Density-matrix conditions for calicene in the Hubbard model

The molecule is C₈H₆, with the SMILES C1=CC(=C2C=C2)C=C1. Its eight carbons, numbered in that order, have one π orbital each, and the nine bonds are 1–2–3–4–5–6, 7–8, 1–8, 3–7 and 4–6. The Hamiltonian is H = −Σ tᵢⱼhᵢⱼ + U Σ nᵢ↑nᵢ↓, where hᵢⱼ = Σσ (c†ᵢσ cⱼσ + h.c.) hops along a bond. The hopping tᵢⱼ is 1.1 on 1–2, 3–4, 5–6 and 7–8, and 0.9 on the other bonds, with U = 4.

We bound E₀, the lowest energy of this finite lattice model with eight π electrons and any spin, by minimizing ⟨H⟩ under conditions that every two-electron density matrix obeys. The dual solutions are verified in interval arithmetic.

Bounds are rounded outwards (lower ones down, upper ones up, after a tiny safety margin that can shift even round values). Gaps, gains and their percentages come from the printed numbers.

The Hückel levels are −2.321, −1.785, −0.738, −0.624, 0.794, 1.100, 1.638 and 1.936, so eight free electrons close a shell below a gap of 1.418. The best determinant found, which breaks spin symmetry with |n↑ − n↓| up to 0.81, gives E₀ ≤ −3.600 and a Lanczos vector of spin 0 over 4900 determinants gives E₀ ≤ −4.960, a correlation energy of 1.360.

Averaged over spin rotations and the four permutations of the atoms that preserve H, the one- and two-electron density matrices have 421 distinct entries, which fix ⟨H⟩ and are tied by ⟨Σnᵢ⟩ = 8 and ⟨c†c(Σnᵢ − 8)⟩ = 0. Condition D asks for ⟨A†A⟩ ≥ 0 for every combination A of products cc, which gives blocks of 36 singlet and 28 triplet pairs. Alone, it lets all 28 electron pairs take the ground state of two electrons with the one-body terms divided by 7. That energy is at least −0.5981 for a singlet and −0.5866 for a triplet, so E₀ ≥ 28×(−0.5981) = −16.7468. This puts 6.33 electrons in one orbital.

Q does the same for c†c†, and G for c†c less a constant, with 64 charge and 64 spin operators. T1 and T2 ask for ⟨A†A + AA†⟩ ≥ 0 with A made of ccc or of c†cc, in which three-electron terms cancel; T2 has 512 spin-½ and 224 spin-3/2 operators. Symmetry splits the blocks further.

conditions | largest block | seconds | E₀ ≥ | gap/correlation energy
DQ | 19 | 0.2 | −6.957 | 147%
DG | 30 | 0.6 | −5.326 | 27%
DQG | 30 | 0.6 | −5.238 | 20%
DQG + T1 | 65 | 1.9 | −5.048 | 6.5%
DQG + T2 terms within a bond | 35 | 0.7 | −5.232 | 20%
DQG + T2 terms on any two atoms | 80 | 1.2 | −5.107 | 11%
DQG + T1 + T2 | 200 | 14 | −4.992 | 2.4%

The optima found violate the missing conditions by these lowest eigenvalues, for A with a unit vector of coefficients over distinct products of spin orbitals.

optimum | Q (singlet, triplet) | G (charge, spin) | T1 (spin ½, 3/2) | T2 (spin ½, 3/2)
D | −2.9, −2.9 | −8.5, −19 | −2.9, −2.9 | −19, −19
DQ | imposed | −0.46, −0.46 | −0.13, −0.075 | −0.58, −0.50
DG | −0.071, −0.011 | imposed | −0.076, −0.030 | −0.11, −0.054
DQG | imposed | imposed | −0.036, −0.032 | −0.062, −0.040
DQG + T1 | imposed | imposed | imposed | −0.016, −0.012

A most violated T2 operator at the DQG optimum has 2%, 53% and 45% of its weight on one, two and three atoms. Of the 0.246 that T1 and T2 gain together, T1 alone brings 77% and T2 within bonds 2%. Taking one block out of DQG lowers its unrounded bound by 0.235 for G's spin block, 0.105 for G's charge block, 0.073 for Q's singlets, 0.066 for D's singlets and 0.001 for Q's triplets, and by under 0.001 for D's triplets. Some of the uncertified optimal moments compare with the symmetry-averaged trial state's as follows.

moment | DQ | DQG | all five | trial state
⟨n₁⟩ | 1.030 | 1.032 | 1.019 | 1.017
⟨n₂⟩ | 1.030 | 1.034 | 1.025 | 1.022
⟨n₃⟩ | 1.034 | 1.047 | 1.041 | 1.042
⟨n₄⟩ | 0.974 | 0.960 | 0.983 | 0.987
⟨n₅⟩ | 0.936 | 0.931 | 0.944 | 0.947
⟨n₁↑n₁↓⟩ | 0.079 | 0.114 | 0.114 | 0.113
⟨n₂↑n₂↓⟩ | 0.080 | 0.114 | 0.117 | 0.116
⟨n₃↑n₃↓⟩ | 0.085 | 0.136 | 0.146 | 0.148
⟨n₄↑n₄↓⟩ | 0.053 | 0.084 | 0.110 | 0.114
⟨n₅↑n₅↓⟩ | 0.035 | 0.067 | 0.078 | 0.079
⟨h₁₂⟩ | 1.514 | 1.255 | 1.361 | 1.392
⟨h₁₈⟩ | 0.603 | 0.729 | 0.594 | 0.558
⟨h₂₃⟩ | 0.576 | 0.697 | 0.586 | 0.546
⟨h₃₄⟩ | 1.415 | 1.179 | 1.334 | 1.375
⟨h₄₅⟩ | 0.480 | 0.584 | 0.479 | 0.458
⟨S₁·S₂⟩ | −1.055 | −0.453 | −0.504 | −0.521
⟨S₁·S₈⟩ | −0.197 | −0.194 | −0.111 | −0.090
⟨S₂·S₃⟩ | −0.171 | −0.164 | −0.096 | −0.074
⟨S₃·S₄⟩ | −0.964 | −0.362 | −0.440 | −0.462
natural occupation 3 | 1.850 | 1.689 | 1.717 | 1.735
natural occupation 4 | 1.850 | 1.664 | 1.710 | 1.727
natural occupation 5 | 0.150 | 0.343 | 0.311 | 0.286
natural occupation 6 | 0.150 | 0.266 | 0.231 | 0.225

As U varies, the first three rungs give these lower bounds.

U | best determinant | trial spin | E₀ ≤ | DQ | DG | DQG | last gap/correlation energy
−4 | −19.846 | 0 | −21.271 | −112.001 | −21.603 | −21.508 | 17%
1 | −8.878 | 0 | −9.000 | −9.355 | −9.033 | −9.022 | 18%
2 | −6.830 | 0 | −7.335 | −8.309 | −7.468 | −7.430 | 19%
4 | −3.600 | 0 | −4.960 | −6.957 | −5.326 | −5.238 | 20%
8 | −1.814 | 0 | −2.828 | −5.465 | −3.299 | −3.206 | 37%
16 | −0.908 | 0 | −1.476 | −3.983 | −1.830 | −1.778 | 53%